Two bosons in a harmonic trap with a dimple, in one dimension

Two bosons (ħ = m = 1) move in the continuum on the whole line, in the potential v(x) = 0.125x² − exp(−x²/0.25). They have the softened dipolar repulsion w(r) = 1/(r² + 0.5625)^(3/2). E is the lowest level, and E′ the second level.

Bounds, including those on v, orbital energies and Onsager's cost, are rounded outwards (lower ones down, upper ones up). Gaps come from the printed numbers.

Cutting the line at ±7 with Neumann conditions can only lower E, and v ≥ 6.124 outside. With one or two particles out there, their repulsion dropped and the rest bounded as below, the energy is at least −0.150 + 6.124 = 5.974 or 2 × 6.124 = 12.248. So a lower bound for |x| < 7 holds on the whole line, up to 5.974.

Inside the cuts, orbitals 1 to 5 have energies of at least −0.150, 0.708, 1.137, 1.702, 2.174. Dropping w gives E ≥ −2 × 0.150 = −0.300.

Onsager: w is positive definite, so the two particles with countercharges 0.6 and 0.6 at −0.75 and 0.75 have energy ≥ 0, self-terms included. In place of their repulsion, v gains 0.6w(|x + 0.75|) + 0.6w(|x − 0.75|), at a cost of ½(2 + 0.6² + 0.6²)w(0) + 0.36w(1.5) ≤ 3.301. The new levels inside the cuts give E ≥ 2 × 0.948 − 3.301 = −1.405, worse than dropping w.

A preliminary trial state gives E ≤ 0.52. Bazley's inequality w ≥ P[P(w + c)⁻¹P]⁻¹P − c holds for any projection P and shift c > 0. If P keeps the orbital products with energy under the cutoff 0.52 + c, all others stay at or above 0.52, and a finite matrix gives the bound. For the orbitals (1,1) alone, ⟨w⟩ ≈ 1.100 would become 1/2.362 − 0.02 ≈ 0.403 at c = 0.02. The cutoff 0.54 keeps one state and gives 0.103. The best trial state's main configurations in the first eight orbitals have these uncertified weights.
orbitals | energy | in that matrix's lowest state | in the best trial state
(1,1) | −2 × 0.150 = −0.300 | 1.0000 | 0.8072
(1,3) | −0.150 + 1.137 = 0.987 | left out | 0.1394
(2,2) | 2 × 0.708 = 1.416 | left out | 0.0391
(2,4) | 0.708 + 1.702 = 2.410 | left out | 0.0051
(1,5) | −0.150 + 2.174 = 2.024 | left out | 0.0030
(3,3) | 2 × 1.137 = 2.274 | left out | 0.0022
(3,5) | 1.137 + 2.174 = 3.311 | left out | 0.0008
all others | – | under 0.0005 | 0.0032

Rayleigh–Ritz with walls at ±7 gives upper bounds, and gaps are relative to w's effect, 0.817.
c | cutoff | Neumann states | lower | upper | gap | time
0.02 | 0.54 | 1 | 0.10 | 0.80 | 86% | 50 ms
0.7 | 1.22 | 3 | 0.44 | 0.64 | 24% | 50 ms
2 | 2.52 | 9 | 0.502 | 0.533 | 3.8% | 50 ms
5 | 5.52 | 37 | 0.5148 | 0.5197 | 0.60% | 80 ms
10 | 10.52 | 112 | 0.51638 | 0.51726 | 0.11% | 0.14 s
30 | 30.52 | 441 | 0.516592 | 0.516607 | 0.0018% | 0.52 s
At the fixed cutoff 10.52, c = 0.5 gives 0.51024, c = 5 gives 0.51572, c = 10 gives 0.51638 and c = 11 gives only the omitted states' 10.52 − 11 = −0.48. Altogether 0.516592 ≤ E ≤ 0.516607.

The same method encloses the other states.
state | bound without w (inside the cuts) | main orbitals and weight | lower | upper | minus E
second level | 0.558 | (1,2), 82% | 1.0421425 | 1.0421472 | [0.5255355, 0.5255552]
third level | 0.987 | (1,3), 73% | 1.416205 | 1.416225 | [0.899598, 0.899633]

Other repulsions give:
w | E | E′ − E
0.1/(r² + 0.5625)^(3/2) | [−0.19247, −0.19245] | [0.82393, 0.82396]
0.25/(r² + 0.5625)^(3/2) | [−0.04112, −0.04110] | [0.76996, 0.77000]
0.5/(r² + 0.5625)^(3/2) | [0.18246, 0.18249] | [0.67885, 0.67889]
1.5/(r² + 0.5625)^(3/2) | [0.72445, 0.72446] | [0.43278, 0.43280]